The magnetization curve of the spin-1 Ising–Heisenberg two-leg ladder with single-ion anisotropy

Each cell n ∈ ℤ has spins aₙ and bₙ of length 1 (ħ = 1), and

H = H₀ − h Sᶻ_total, with H₀ = Σₙ [aᶻₙaᶻₙ₊₁ + bᶻₙbᶻₙ₊₁ + aₙ·bₙ + (aᶻₙ)² + (bᶻₙ)²].

Bound M, the ground state's Sᶻ per cell, for h ≥ 0.

Bounds on energies, M and h are rounded outwards (lower ones down, upper ones up). Widths come from the printed bounds.

Let e(h) be the ground-state energy per cell. At h = 4, the translates of

K = aᶻ₁aᶻ₂ + bᶻ₁bᶻ₂ + 0.5 a₁·b₁ + 0.5 a₂·b₂ + 0.5 (aᶻ₁)² + 0.5 (aᶻ₂)² + 0.5 (bᶻ₁)² + 0.5 (bᶻ₂)² − 2 aᶻ₁ − 2 aᶻ₂ − 2 bᶻ₁ − 2 bᶻ₂

add up to H. The lowest sectors of K begin at −2.686 for total Sᶻ = 1 (16 states), −(5 + √5)/2 ≈ −3.61803 for 2 (10), −3.5 for 3 (4) and −3 for 4 (1). So e(4) ≥ −3.619.

Below, L ≤ e comes in the same way from clusters of up to seven spins, with optimized weights. These are separate certificates, which are not printed, and L(4) = −3.568 improves on the bound from K. A matrix-product state with ⟨H₀⟩ ≤ ε and magnetization m (both rounded safely) gives e ≤ U = ε − hm, rounded up. Reversing all spins shows that M ≥ 0 for h > 0. A ground state at h is a trial state at h′, so (h′ − h)M ≤ U(h) − L(h′), and the best h′ on each side gives the last column. A cluster certificate proves M = 2 for h > 5.001.

h | ε | m | U | L | proved M
0 | −1.3483 | 0 | −1.3483 | −1.359 | within ±0.0090
0.4 | −1.3483 | 0 | −1.3483 | −1.359 | 0 to 0.014
0.8 | −1.3483 | 0 | −1.3483 | −1.359 | 0 to 0.027
1.2 | −1.3483 | 0 | −1.3483 | −1.359 | 0 to 0.19
1.6 | −0.6016 | 0.5 | −1.4016 | −1.424 | 0.10 to 0.56
2 | −0.6016 | 0.5 | −1.6016 | −1.623 | 0.44 to 0.92
2.4 | 0.4365 | 1 | −1.9635 | −1.9679 | 0.85 to 1.01
2.8 | 0.4365 | 1 | −2.3635 | −2.3679 | 0.989 to 1.004
3.2 | 0.4365 | 1 | −2.7635 | −2.7679 | 0.994 to 1.006
3.6 | 0.4365 | 1 | −3.1635 | −3.1679 | 0.996 to 1.012
4 | 0.4365 | 1 | −3.5635 | −3.568 | 0.99 to 1.35
4.4 | 2.50001 | 1.5 | −4.09999 | −4.10001 | 1.32 to 1.51
4.8 | 2.50001 | 1.5 | −4.69999 | −4.70001 | 1.49 to 1.76
5.2 | 5 | 2 | −5.4 | −5.4 | 2

The trial energy −1.3483 exceeds L(1.2) by at most 0.0107, so M ≤ 0.0107/(1.2 − h) below 1.2. For 0 < h ≤ 0.9, this keeps M within 0 to 0.036. The trial state at h = 0 has, averaged over n, ⟨aᶻₙaᶻₙ₊₁⟩ = −0.737, ⟨bᶻₙbᶻₙ₊₁⟩ = −0.737, ⟨aₙ·bₙ⟩ = −1.585, ⟨(aᶻₙ)²⟩ = 0.856 and ⟨(bᶻₙ)²⟩ = 0.856.

The trial states stay at m ≈ 1/2 (1/4 of saturation) from h = 1.6 to 2, but with U − L up to 0.0224 there, M is held only loosely. The trial state at h = 1.6 has, averaged over n, ⟨aᶻₙ⟩ = 0.250, ⟨bᶻₙ⟩ = 0.250, ⟨aᶻₙaᶻₙ₊₁⟩ = −0.124, ⟨bᶻₙbᶻₙ₊₁⟩ = −0.124, ⟨aₙ·bₙ⟩ = −1.317, ⟨(aᶻₙ)²⟩ = 0.482 and ⟨(bᶻₙ)²⟩ = 0.482.

The trial energy 0.4365 − h exceeds L(2.4) by at most 0.0044 and L(4) by at most 0.0045, so 1 − 0.0044/(h − 2.4) ≤ M ≤ 1 + 0.0045/(4 − h) in between. For 2.8 ≤ h ≤ 3.6, this keeps M within 0.989 to 1.012, where 1 is 1/2 of saturation. The trial state at h = 2.4 has, averaged over n, ⟨aᶻₙ⟩ = 0.500, ⟨bᶻₙ⟩ = 0.500, ⟨aᶻₙaᶻₙ₊₁⟩ = 0.185, ⟨bᶻₙbᶻₙ₊₁⟩ = 0.185, ⟨aₙ·bₙ⟩ = −0.934, ⟨(aᶻₙ)²⟩ = 0.500 and ⟨(bᶻₙ)²⟩ = 0.500.

The trial energy 2.50001 − 1.5h exceeds L(4.4) by at most 0.00002 and L(4.8) by at most 0.00002, so 1.5 − 0.00002/(h − 4.4) ≤ M ≤ 1.5 + 0.00002/(4.8 − h) in between. For 4.5 ≤ h ≤ 4.7, this keeps M within 1.49980 to 1.50020, where 3/2 is 3/4 of saturation. The trial state at h = 4.4 has, averaged over n, ⟨aᶻₙ⟩ = 0.750, ⟨bᶻₙ⟩ = 0.750, ⟨aᶻₙaᶻₙ₊₁⟩ = 0.500, ⟨bᶻₙbᶻₙ₊₁⟩ = 0.500, ⟨aₙ·bₙ⟩ = 0.000, ⟨(aᶻₙ)²⟩ = 0.750 and ⟨(bᶻₙ)²⟩ = 0.750.

At h = 3.2, the rows 2.4 and 4 give (−1.9679 + 2.7635)/0.8 ≤ M ≤ (−2.7635 + 3.568)/0.8. That interval depends on the cluster (a run of sites in the order a₁, b₁, a₂, …) as follows.

best of up to three clusters of each length, by the sum of both L | L(2.4) | L(4) | M(3.2) | width, as a part of saturation | time
a₁…b₂ | −2.019 | −3.619 | 0.93 to 1.07 | 7.0% | 0.07 s
a₁…a₃ | −1.978 | −3.585 | 0.981 to 1.027 | 2.3% | 0.09 s
a₁…b₃ | −1.978 | −3.578 | 0.981 to 1.019 | 1.9% | 0.4 s
first table (up to 7 spins) | −1.9679 | −3.568 | 0.994 to 1.006 | 0.60% | 2 s

The rounded table can't prove an exactly flat plateau, but it limits how wide one can be. A state of magnetization M has ⟨H₀⟩ ≥ L + hM for every row of the first table. To be a ground state it must lie at or below every trial energy, which is possible only between the fields listed here for chosen values of M, and in any case not beyond the saturation bound 5.001.

M | ⟨H₀⟩ ≥ | lowest h | highest h
0 | −1.359 | 0 | (−0.6016 + 1.359)/0.5 ≤ 1.52
1/2 | −0.623 | (−0.623 + 1.3483)/0.5 ≥ 1.45 | (0.4365 + 0.623)/(1 − 0.5) ≤ 2.12
1 | 0.4321 | (0.4321 + 0.6016)/(1 − 0.5) ≥ 2.06 | (2.50001 − 0.4321)/(1.5 − 1) ≤ 4.14
3/2 | 2.49999 | (2.49999 − 0.4365)/(1.5 − 1) ≥ 4.12 | (5 − 2.49999)/(2 − 1.5) ≤ 5.01